Anisotropic two-mode Rabi model: which of two sectors lies lower

A doublet (σz = ±1, σ₊ = σ₋† = |↑⟩⟨↓|) couples to untruncated oscillators a and b. In units of a's quantum,
H = a†a + b†b + σz + 0.6(abσ₊ + a†b†σ₋) + 0.1(a†b†σ₊ + abσ₋).
E₁ is the lowest energy among the states that H connects to |0,0,↓⟩ (no quanta in a, none in b), and E₂ the same for |0,1,↓⟩. Enclose E₂ − E₁.

Bounds are rounded outwards (lower ones down, upper ones up), and pivots are rounded down. Gaps come from the printed numbers.

First sector. abσ₊ annihilates |0,0,↓⟩, and a†b†σ₊ and a†b†σ₋ alternately generate |0,0,↓⟩, |1,1,↑⟩, |2,2,↓⟩, |3,3,↑⟩, |4,4,↓⟩, …. In this chain d(n) = ⟨n|H|n⟩ and β(n) = ⟨n−1|H|n⟩², counting sites from 0.
|2j,2j,↓⟩: d(2j) = 2j + 2j − 1 = 4j − 1, β(2j) = 0.36(2j)².
|2j+1,2j+1,↑⟩: d(2j+1) = (2j+1) + (2j+1) + 1 = 4j + 3, β(2j+1) = 0.01(2j+1)².
Thus d = −1, 3, 3, 7, 7, 11, 11, 15, … and β = 0, 0.01, 1.44, 0.09, 5.76, 0.25, 12.96, 0.49, ….

Second sector. abσ₊ annihilates |0,1,↓⟩, and a†b†σ₊ and a†b†σ₋ alternately generate |0,1,↓⟩, |1,2,↑⟩, |2,3,↓⟩, |3,4,↑⟩, |4,5,↓⟩, ….
|2j,2j+1,↓⟩: d(2j) = 2j + (2j+1) − 1 = 4j, β(2j) = 0.36(2j+1)(2j).
|2j+1,2j+2,↑⟩: d(2j+1) = (2j+1) + (2j+2) + 1 = 4j + 4, β(2j+1) = 0.01(2j+2)(2j+1).
Thus d = 0, 4, 4, 8, 8, 12, 12, 16, … and β = 0, 0.02, 2.16, 0.12, 7.2, 0.3, 15.12, 0.56, ….

In the first sector, ψ = (50, −1) has Σψ² = 2501 and Σdψ² = −2500 + 3 = −2497, and the links subtract 2(50√0.01) ≥ 10, so ⟨H⟩ ≤ (−2497 − 10)/2501 ≤ −1.002. For any weight q > 0, a link can lower the energy by at most qψ(n)² + (β/q)ψ(n−1)², by a completed square. So H ≥ diag R, with R(n) = d(n) − q(n) − β(n+1)/q(n+1) and q(0) = 0. In the second sector, q(2j) = 1.25(2j+1) and q(2j+1) = 1.25(2j+2) give, for n ≥ 1,
R(2j) = 4j − 1.25(2j+1) − 0.008(2j+1) = 1.484j − 1.258,
R(2j+1) = 4j + 4 − 1.25(2j+2) − 0.288(2j+2) = 0.924j + 0.924.
Beyond site 3, R(n) ≥ R(4) = 1.71 ≥ x = −0.007, so there the pivots of H − x, eliminated inwards by p(n) = d(n) − x − β(n+1)/p(n+1), are at least q(n). From q(4) = 6.25, rounding down:
p(3): 8.007 − 7.2/6.25 → 6.855
p(2): 4.007 − 0.12/6.855 → 3.989
p(1): 4.007 − 2.16/3.989 → 3.465
p(0): 0.007 − 0.02/3.465 → 0.001
All are positive, so E₂ ≥ −0.007 > −1.002 ≥ E₁.

Conversely, for E₂, ψ = (20, −1) has Σψ² = 401 and Σdψ² = 4 = 4, and the links subtract 2(20√0.02) ≥ 5.65, so ⟨H⟩ ≤ (4 − 5.65)/401 ≤ −0.004. For E₁, q(2j) = 1.6(2j) and q(2j+1) = 1.6(2j+1) give
R(2j) = 4j − 1 − 1.6(2j) − 0.00625(2j+1) = 0.7875j − 1.00625,
R(2j+1) = 4j + 3 − 1.6(2j+1) − 0.225(2j+2) = 0.35j + 0.95.
Beyond site 3, R(n) ≥ R(4) = 0.56875 ≥ x = −1.004, and from q(4) = 6.4:
p(3): 8.004 − 5.76/6.4 → 7.104
p(2): 4.004 − 0.09/7.104 → 3.991
p(1): 4.004 − 1.44/3.991 → 3.643
p(0): 0.004 − 0.01/3.643 → 0.001
Hence 0.995 ≤ E₂ − E₁ ≤ −0.004 + 1.004 = 1.

With more digits, and the two gaps' sum relative to the splitting of about 0.997:
last site kept | E₁ | E₂ | both gaps/splitting | decided | time
1 | [−1.00282, −1.00249] | [−0.00584, −0.00499] | 0.0012 | yes | 7 ms
2 | [−1.0027463, −1.0027449] | [−0.0057749, −0.0057694] | 6.9e-6 | yes | 7 ms
3 | [−1.002745857, −1.002745759] | [−0.00577337, −0.00577279] | 6.8e-7 | yes | 6 ms
So 0.99697238 ≤ E₂ − E₁ ≤ 0.99697307 from the last row, against 1 without the coupling. The last row's upper states have ⟨a†a⟩ ≈ 8.90e-4, ⟨b†b⟩ ≈ 8.90e-4 and ⟨σz⟩ ≈ −0.998, against ⟨a†a⟩ ≈ 0.00212, ⟨b†b⟩ ≈ 1.00 and ⟨σz⟩ ≈ −0.997 (uncertified).

With the couplings scaled by λ:
λ | E₂ − E₁
0.25 | [0.999, 1.000]
0.5 | [0.999, 1.000]
0.75 | [0.998, 0.999]
1 | [0.996, 0.997]
1.25 | [0.994, 0.995]
1.5 | [0.990, 0.991]
2 | [0.972, 0.973]